How heavy must a charge −1/4 be to bind to a hydrogen atom?

In atomic units and in the continuum, two distinguishable particles around a fixed centre 3 have H = p₁²/2 + p₂²/(2m) − 1/r₁₃ − 1/(4r₂₃) + 1/(4r₁₂). Bound m*, the infimum of the masses m for which H has a level below its continuum.

Final and intermediate bounds are rounded outwards (lower ones down, upper ones up), with their coefficients rounded in the safe direction. Gaps come from the printed bounds.

1. Projection. For m ≤ 12 the threshold is −1/2, and states with particle 1 outside e^(−r) have at least −1/8 − m/32 ≥ −1/2. With P the projector on that orbital, 1/r₁₂ ≥ P/√(r² + 1.74²), where r = r₂₃, by Cauchy–Schwarz and ⟨r₁₃²⟩ = 3 ≤ 1.74². So nothing binds unless particle 2 binds in −W, with rW = (1/4)(1 − u/√(1 + u²)) and u = r/1.74.

2. Hardy. Nothing binds if r²W ≤ 1/(8m). The slope of u²/√(1 + u²) is u(u² + 2)/(1 + u²)^(3/2), which rises until u = √2 and then stays above 1. The maximum of u − u²/√(1 + u²) lies at or below u = 0.79, since 0.79·2.6241/1.6241^(3/2) ≥ 1. There it equals u²/(1 + u²)^(3/2), which increases up to √2. So it's at most 0.79²/1.6241^(3/2) ≤ 0.302, and m* ≥ 1/(8·(1/4)·1.74·0.302) ≥ 0.951.

3. Bargmann. Binding needs 2m∫rW₊dr > 1. The integral is (1/4)·1.74·[u − √(1 + u²)] between 0 and ∞, or 0.435, so m* ≥ 1/(2·0.435) = 100/87 ≥ 1.149.

4. Glaser, Grosse, Martin and Thirring. Binding needs 6m²∫r³W₊²dr ≥ 1. Here ∫u(1 − u/√(1 + u²))₊²du = ln(2) − 1/2 ≤ 0.194, so m* ≥ 1/((1/4)·1.74·√(6·0.194)) ≥ 2.130.

5. Binding at m = 4.8. The two atoms now lie at −1/2 and −0.15, and E is the bottom of H's spectrum. Any state's mean energy bounds E from above. Put r₁₂ = x + y, r₁₃ = x + z, r₂₃ = y + z, with volume r₁₂r₁₃r₂₃ dx dy dz. For the weight exp(−αx − βy − γz), let Π = αβγ. In units of 1/Π³, the overlap (the integral of 1) is 2(α + β + γ)(αβ + αγ + βγ) − 4Π, and the integral of 1/r₁₂ is 2α²β² + (α + β + γ)Π. By parts, ψ = e^(−F) has ⟨p²⟩ = ⟨∇²F⟩/2. Between two exponentials with exponents a, b and a′, b′ at a particle, its p² gives (a + b)(a′ + b′) − (ab′ + a′b)(1 − cos θ), with θ the angle there, and the integral of 1 − cos θ₁ is 4α²(β + γ). Take ψ = φ + χ/2, with φ = exp(r₁₂ − 5r₁₃ − 6r₂₃) and χ = exp(−5r₁₃ − 2r₂₃).
φ² has (α, β, γ) = (8, 10, 22), Π = 1760 and overlap 2·40·476 − 4·1760 = 31040. 1/r₁₂ gives 2·80² + 70400 = 83200, 1/r₁₃ gives 2·176² + 70400 = 132352 and 1/r₂₃ gives 2·220² + 70400 = 167200.
Then p₁² gives −83200 + 5·132352 = 578560 and p₂² gives −83200 + 6·167200 = 920000. The kinetic energy is (1/2)·578560 + (5/48)·920000 = 1155340/3 and the net attraction is −(1/4)·83200 + 132352 + (1/4)·167200 = 153352.
φχ has (α, β, γ) = (9, 7, 18), Π = 1134 and overlap 2·34·351 − 4·1134 = 19332. 1/r₁₂ gives 2·63² + 38556 = 46494, 1/r₁₃ gives 2·162² + 38556 = 91044 and 1/r₂₃ gives 2·126² + 38556 = 70308. The three 1 − cos θ give 8100, 5292 and 20736.
Then p₁² gives 20·19332 + 5·8100 = 427140 and p₂² gives 10·19332 + 2·5292 = 203904. The kinetic energy is (1/2)·427140 + (5/48)·203904 = 234810 and the net attraction is −(1/4)·46494 + 91044 + (1/4)·70308 = 193995/2.
χ² has (α, β, γ) = (10, 4, 14), Π = 560 and overlap 2·28·236 − 4·560 = 10976. 1/r₁₂ gives 2·40² + 15680 = 18880, 1/r₁₃ gives 2·140² + 15680 = 54880 and 1/r₂₃ gives 2·56² + 15680 = 21952.
Then p₁² gives 5·54880 = 274400 and p₂² gives 2·21952 = 43904. The kinetic energy is (1/2)·274400 + (5/48)·43904 = 425320/3 and the net attraction is −(1/4)·18880 + 54880 + (1/4)·21952 = 55648.
Relative to φ², the other two have the weights (880/567)³ ≈ 3.738513 and (1/4)·(22/7)³ ≈ 7.760933. The sums are about 188496.9 for the norm, 2363247 for the kinetic energy and 947858.8 for the attraction.
Multiplying the exponents by λ gives ⟨H⟩ ≤ 12.5374λ² − 5.02851λ. At λ ≈ 0.2005, E ≤ −5.02851²/(4·12.5374) ≤ −0.50420. That is below −1/2.

Result: 2.130 ≤ m* ≤ 4.8. Relative to the mass at which the two atoms are degenerate, 16, the gaps are 24.1% (Hardy), 22.8% (Bargmann) and 16.7% (squared potential).

Second case. Two distinguishable particles around a fixed centre 3 have H = p₁²/2 + p₂²/(2m) − 1/r₁₃ − 1/(3r₂₃) + 1/(3r₁₂).

1. Projection. For m ≤ 27/4 the threshold is −1/2, and states with particle 1 outside e^(−r) have at least −1/8 − m/18 ≥ −1/2. With P the projector on that orbital, 1/r₁₂ ≥ P/√(r² + 1.74²), where r = r₂₃, by Cauchy–Schwarz and ⟨r₁₃²⟩ = 3 ≤ 1.74². So nothing binds unless particle 2 binds in −W, with rW = (1/3)(1 − u/√(1 + u²)) and u = r/1.74.

2. Hardy. Nothing binds if r²W ≤ 1/(8m). The maximum of u − u²/√(1 + u²) lies at or below u = 0.79, since 0.79·2.6241/1.6241^(3/2) ≥ 1. There it equals u²/(1 + u²)^(3/2), which increases up to √2. So it's at most 0.79²/1.6241^(3/2) ≤ 0.302, and m* ≥ 1/(8·(1/3)·1.74·0.302) = 3125/4379 ≥ 0.713.

3. Bargmann. Binding needs 2m∫rW₊dr > 1. The integral is (1/3)·1.74·[u − √(1 + u²)] between 0 and ∞, or 0.58, so m* ≥ 1/(2·0.58) = 25/29 ≥ 0.862.

4. Glaser, Grosse, Martin and Thirring. Binding needs 6m²∫r³W₊²dr ≥ 1. Here ∫u(1 − u/√(1 + u²))₊²du = ln(2) − 1/2 ≤ 0.194, so m* ≥ 1/((1/3)·1.74·√(6·0.194)) ≥ 1.598.

5. Binding at m = 3.1. The two atoms now lie at −1/2 and −31/180, and E is the bottom of H's spectrum. Take ψ = φ + χ/3, with φ = exp(r₁₂ − 5r₁₃ − 5r₂₃) and χ = exp(−5r₁₃ − r₂₃).
φ² has (α, β, γ) = (8, 8, 20), Π = 1280 and overlap 2·36·384 − 4·1280 = 22528. 1/r₁₂ gives 2·64² + 46080 = 54272, 1/r₁₃ gives 2·160² + 46080 = 97280 and 1/r₂₃ gives 2·160² + 46080 = 97280.
Then p₁² gives −54272 + 5·97280 = 432128 and p₂² gives −54272 + 5·97280 = 432128. The kinetic energy is (1/2)·432128 + (5/31)·432128 = 8858624/31 and the net attraction is −(1/3)·54272 + 97280 + (1/3)·97280 = 111616.
φχ has (α, β, γ) = (9, 5, 16), Π = 720 and overlap 2·30·269 − 4·720 = 13260. 1/r₁₂ gives 2·45² + 21600 = 25650, 1/r₁₃ gives 2·144² + 21600 = 63072 and 1/r₂₃ gives 2·80² + 21600 = 34400. The three 1 − cos θ give 6804, 2500 and 14336.
Then p₁² gives 20·13260 + 5·6804 = 299220 and p₂² gives 4·13260 + 2500 = 55540. The kinetic energy is (1/2)·299220 + (5/31)·55540 = 4915610/31 and the net attraction is −(1/3)·25650 + 63072 + (1/3)·34400 = 197966/3.
χ² has (α, β, γ) = (10, 2, 12), Π = 240 and overlap 2·24·164 − 4·240 = 6912. 1/r₁₂ gives 2·20² + 5760 = 6560, 1/r₁₃ gives 2·120² + 5760 = 34560 and 1/r₂₃ gives 2·24² + 5760 = 6912.
Then p₁² gives 5·34560 = 172800 and p₂² gives 6912. The kinetic energy is (1/2)·172800 + (5/31)·6912 = 2712960/31 and the net attraction is −(1/3)·6560 + 34560 + (1/3)·6912 = 104032/3.
Relative to φ², the other two have the weights (2/3)·(16/9)³ ≈ 3.7457705 and (1/9)·(16/3)³ ≈ 16.855967. The sums are about 188705.4 for the norm, 2354869 for the kinetic energy and 943314.4 for the attraction.
Multiplying the exponents by λ gives ⟨H⟩ ≤ 12.4791λ² − 4.99887λ. At λ ≈ 0.2003, E ≤ −4.99887²/(4·12.4791) ≤ −0.50061. That is below −1/2.

Result: 1.598 ≤ m* ≤ 3.1. Relative to the mass at which the two atoms are degenerate, 9, the gaps are 26.5% (Hardy), 24.9% (Bargmann) and 16.7% (squared potential).